Adding strictly correlated atoms to 5 sites of a body-centred cubic lattice

A finite lattice model has any number of atoms, at most one per site. With coordinates in units of 1/√3, the sites are A (0,1,0), B (2,1,0), C (1,0,1), D (1,2,1), E (2,1,2). The soft-core pair energy 100/(1 + r⁶/8) is rounded to w = 89, 77, 30 at squared distances r² = 1, 4/3, 8/3. For 0 ≤ x ≤ 0.8 the mean occupations are ρ = A 0.9, B 0.7, C 0.2 + x, D 0.6, E x. A plan is a mixture of configurations (lists of occupied sites) with these means, and V(x) is the least mean repulsion of any plan.

The pair energies are
   B  C  D  E
A 77 89 89 30
B    89 89 77
C       77 89
D          89

Lower bounds. For a potential u on the sites, let c be the least of repulsion minus summed u over the 32 configurations. Averaging over a plan gives V(x) ≥ c + Σ u_i ρ_i(x), a line of slope u_C + u_E. Each u below is optimal at the stated x, and a configuration that attains c is in brackets.
1. At x = 0, u = (178, 166, 166, 178, 107) has c = 255 − 522 = −267 (ABD) and Σuρ = 416.4 + 273x, so V ≥ 149.4 + 273x.
2. At x = 0.8, u = (255, 302, 314, 314, 255) has c = 510 − 1185 = −675 (ABCD) and Σuρ = 692.1 + 569x, so V ≥ 17.1 + 569x.
3. Lines 1 and 2 cross at x ≈ 0.45, where u = (255, 255, 267, 267, 208) has c = 510 − 1044 = −534 (ABCD) and Σuρ = 621.6 + 475x, so V ≥ 87.6 + 475x.
4. Lines 1 and 3 cross at x ≈ 0.31, where u = (255, 255, 255, 255, 184) has c = 510 − 1020 = −510 (ABCD) and Σuρ = 612 + 439x, so V ≥ 102 + 439x.
5. Lines 1 and 4 cross at x ≈ 0.29, where u = (178, 178, 178, 178, 107) has c = 255 − 534 = −279 (ABC) and Σuρ = 427.2 + 285x, so V ≥ 148.2 + 285x.

Upper bounds. At both ends, and wherever the highest line changes, a plan attains it:
x = 0: 0.4 AB + 0.3 ABD + 0.1 ACD + 0.1 AD + 0.1 CD costs 0.4·77 + 0.3·255 + 0.1·255 + 0.1·89 + 0.1·77 = 149.4.
Lines 1 and 5, x = 1.2/12 = 0.1: 0.3 AB + 0.3 ABD + 0.2 ACD + 0.1 ABE + 0.1 CD costs 0.3·77 + 0.3·255 + 0.2·255 + 0.1·184 + 0.1·77 = 176.7.
Lines 5 and 4, x = 46.2/154 = 0.3: 0.3 ABE + 0.3 ACD + 0.2 ABD + 0.1 ABC + 0.1 BCD costs 0.3·184 + 0.3·255 + 0.2·255 + 0.1·255 + 0.1·255 = 233.7.
Lines 4 and 3, x = 14.4/36 = 0.4: 0.4 ABE + 0.3 ACD + 0.2 ABCD + 0.1 BCD costs 0.4·184 + 0.3·255 + 0.2·510 + 0.1·255 = 277.6.
Lines 3 and 2, x = 70.5/94 = 0.75: 0.4 ABCE + 0.3 ACDE + 0.15 ABCD + 0.1 BCD + 0.05 ABDE costs 0.4·451 + 0.3·463 + 0.15·510 + 0.1·255 + 0.05·451 = 443.85.
x = 0.8: 0.4 ABCE + 0.3 ACDE + 0.2 ABCD + 0.1 BCDE costs 0.4·451 + 0.3·463 + 0.2·510 + 0.1·510 = 472.3.
Mixing neighbouring plans attains it in between, so V is exact throughout. Its greatest sag below its end-to-end chord is 36.79, and relative to that the largest gap was 77% with 2 lines, 9.2% with 3 and 6.1% with 4.

At a kink two potentials are optimal, so their difference stops a combination of counts n from fluctuating:
x | slope | in every optimal plan
0.1 | 273 → 285 | n(BC) = 1
0.3 | 285 → 439 | n(ABCDE) = 3
0.4 | 439 → 475 | 2n(E) + n(CD) = 2
0.75 | 475 → 569 | n(BCDE) = 3
For any bias b between 285 and 439, V(x) − bx is least at x = 0.3. Of the slope's overall rise of 296, the kink where the total number is sharp carries 154 at x = 0.3 (three atoms).